Casimir bounds for a Heisenberg magnet on the infinite cubic lattice with pendant sites

Site i has spin sᵢ and spin vector Sᵢ (ħ = 1), for which its name also stands. Letters name the sites of a cell, subscripts give the cell's coordinates, and H is the sum of h over all translations. Enclose the ground-state energy per cell, e₀, for
  (a) h = 4a₀₀₀·a₁₀₀ + 4a₀₀₀·a₀₁₀ + 4a₀₀₀·a₀₀₁ + a₀₀₀·b₀₀₀, with all spins 1
  (b) h = 3a₀₀₀·a₁₀₀ + 3a₀₀₀·a₀₁₀ + 3a₀₀₀·a₀₀₁ + a₀₀₀·b₀₀₀, with all spins 1/2
  (c) h = 2a₀₀₀·a₁₀₀ + 2a₀₀₀·a₀₁₀ + 2a₀₀₀·a₀₀₁ + a₀₀₀·b₀₀₀, with spin 1/2 on site a; 5/2 on site b
  (d) h = 3a₀₀₀·a₁₀₀ + 3a₀₀₀·a₀₁₀ + 3a₀₀₀·a₀₀₁ + 2a₀₀₀·b₀₀₀, with all spins 1

(a) Giving each term its own lowest eigenvalue, e₀ ≥ −26. Larger blocks can do better, and the addition of angular momenta solves some of them. Translates of a term count as the same term.

If the spins of two groups of sites add up to p ≥ q, the scalar product of their spin vectors is at least −q(p + 1). Allowing stars (a site with some of its neighbours), write h as the sum of the left sides in
  a₁₁₁·(a₁₁₀ + a₁₀₁ + a₀₁₁ + a₂₁₁ + a₁₂₁ + a₁₁₂) ≥ −1·7 = −7
  a₁₁₁·(a₁₁₀ + a₁₀₁ + a₀₁₁ + b₁₁₁ + a₂₁₁ + a₁₂₁ + a₁₁₂) ≥ −1·8 = −8
The shared terms add up: 1·2 + 1·2 = 4 for a₀₀₀·a₀₀₁, a₀₀₀·a₀₁₀, a₀₀₀·a₁₀₀. So e₀ ≥ −15. Allowing bipartite blocks (two groups with every bond between them) gains nothing.

For an upper bound, take the state, repeated under the translations (x, y, z) with x + y + z even, with
  a₀₀₀ᶻ = b₁₀₀ᶻ = −1, a₁₀₀ᶻ = b₀₀₀ᶻ = 1
A bond between separate factors of the state gives ⟨Sᵢᶻ⟩⟨Sⱼᶻ⟩. Two cells give e₀ ≤ [4·(−1) + 4·(−1) + 4·(−1) − 1 + 4·(−1) + 4·(−1) + 4·(−1) − 1]/2 = −13.

Hence −15 ≤ e₀ ≤ −13, a gap of 15% of the trial energy's depth below the spectrum's mean (at 0).

(b) Term by term, e₀ ≥ −15/2.

Allowing stars, write h as the sum of the left sides in
  (1/2)a₁₁₁·(a₁₁₀ + a₁₀₁ + a₀₁₁ + a₂₁₁ + a₁₂₁ + a₁₁₂) ≥ −(1/2)·(1/2)·4 = −1
  a₁₁₁·(a₁₁₀ + a₁₀₁ + a₀₁₁ + b₁₁₁ + a₂₁₁ + a₁₂₁ + a₁₁₂) ≥ −(1/2)·(9/2) = −9/4
Here (1/2)·2 + 1·2 = 3 for a₀₀₀·a₀₀₁, a₀₀₀·a₀₁₀, a₀₀₀·a₁₀₀. So e₀ ≥ −13/4 = −3.25. Allowing bipartite blocks gains nothing.

For an upper bound, take the state, repeated under the translations (x, y, z) with x + y + z even, with
  a₀₀₀ᶻ = b₁₀₀ᶻ = −1/2, a₁₀₀ᶻ = b₀₀₀ᶻ = 1/2
Two cells give e₀ ≤ [3·(−1/2)·(1/2) + 3·(−1/2)·(1/2) + 3·(−1/2)·(1/2) + (−1/2)·(1/2) + 3·(1/2)·(−1/2) + 3·(1/2)·(−1/2) + 3·(1/2)·(−1/2) + (1/2)·(−1/2)]/2 = −5/2 = −2.5.

Hence −3.25 ≤ e₀ ≤ −2.5, a gap of 30% of the trial energy's depth below the spectrum's mean (at 0).

(c) Term by term, e₀ ≥ −25/4.

Allowing stars, write h as the sum of the left sides in
  a₁₁₁·(a₁₁₀ + a₁₀₁ + a₀₁₁ + b₁₁₁ + a₂₁₁ + a₁₂₁ + a₁₁₂) ≥ −(1/2)·(13/2) = −13/4
Here 1·2 = 2 for a₀₀₀·a₀₀₁, a₀₀₀·a₀₁₀, a₀₀₀·a₁₀₀. So e₀ ≥ −13/4 = −3.25. Allowing bipartite blocks gains nothing.

For an upper bound, take the state, repeated under the translations (x, y, z) with x + y + z even, with
  a₀₀₀ᶻ = 1/2, a₁₀₀ᶻ = −1/2, b₀₀₀ᶻ = −5/2, b₁₀₀ᶻ = 5/2
Two cells give e₀ ≤ [2·(1/2)·(−1/2) + 2·(1/2)·(−1/2) + 2·(1/2)·(−1/2) + (1/2)·(−5/2) + 2·(−1/2)·(1/2) + 2·(−1/2)·(1/2) + 2·(−1/2)·(1/2) + (−1/2)·(5/2)]/2 = −11/4 = −2.75.

Hence −3.25 ≤ e₀ ≤ −2.75, a gap of 18% of the trial energy's depth below the spectrum's mean (at 0).

(d) Term by term, e₀ ≥ −22.

Allowing stars, write h as the sum of the left sides in
  (1/2)a₀₀₀·b₀₀₀ ≥ −(1/2)·1·2 = −1
  (3/2)a₁₁₁·(a₁₁₀ + a₁₀₁ + a₀₁₁ + b₁₁₁ + a₂₁₁ + a₁₂₁ + a₁₁₂) ≥ −(3/2)·1·8 = −12
Here 1/2 + 3/2 = 2 for a₀₀₀·b₀₀₀; (3/2)·2 = 3 for a₀₀₀·a₀₀₁, a₀₀₀·a₀₁₀, a₀₀₀·a₁₀₀. So e₀ ≥ −13. Allowing bipartite blocks gains nothing.

For an upper bound, take the state, repeated under the translations (x, y, z) with x + y + z even, with
  a₀₀₀ᶻ = b₁₀₀ᶻ = 1, a₁₀₀ᶻ = b₀₀₀ᶻ = −1
Two cells give e₀ ≤ [3·(−1) + 3·(−1) + 3·(−1) + 2·(−1) + 3·(−1) + 3·(−1) + 3·(−1) + 2·(−1)]/2 = −11.

Hence −13 ≤ e₀ ≤ −11, a gap of 18% of the trial energy's depth below the spectrum's mean (at 0).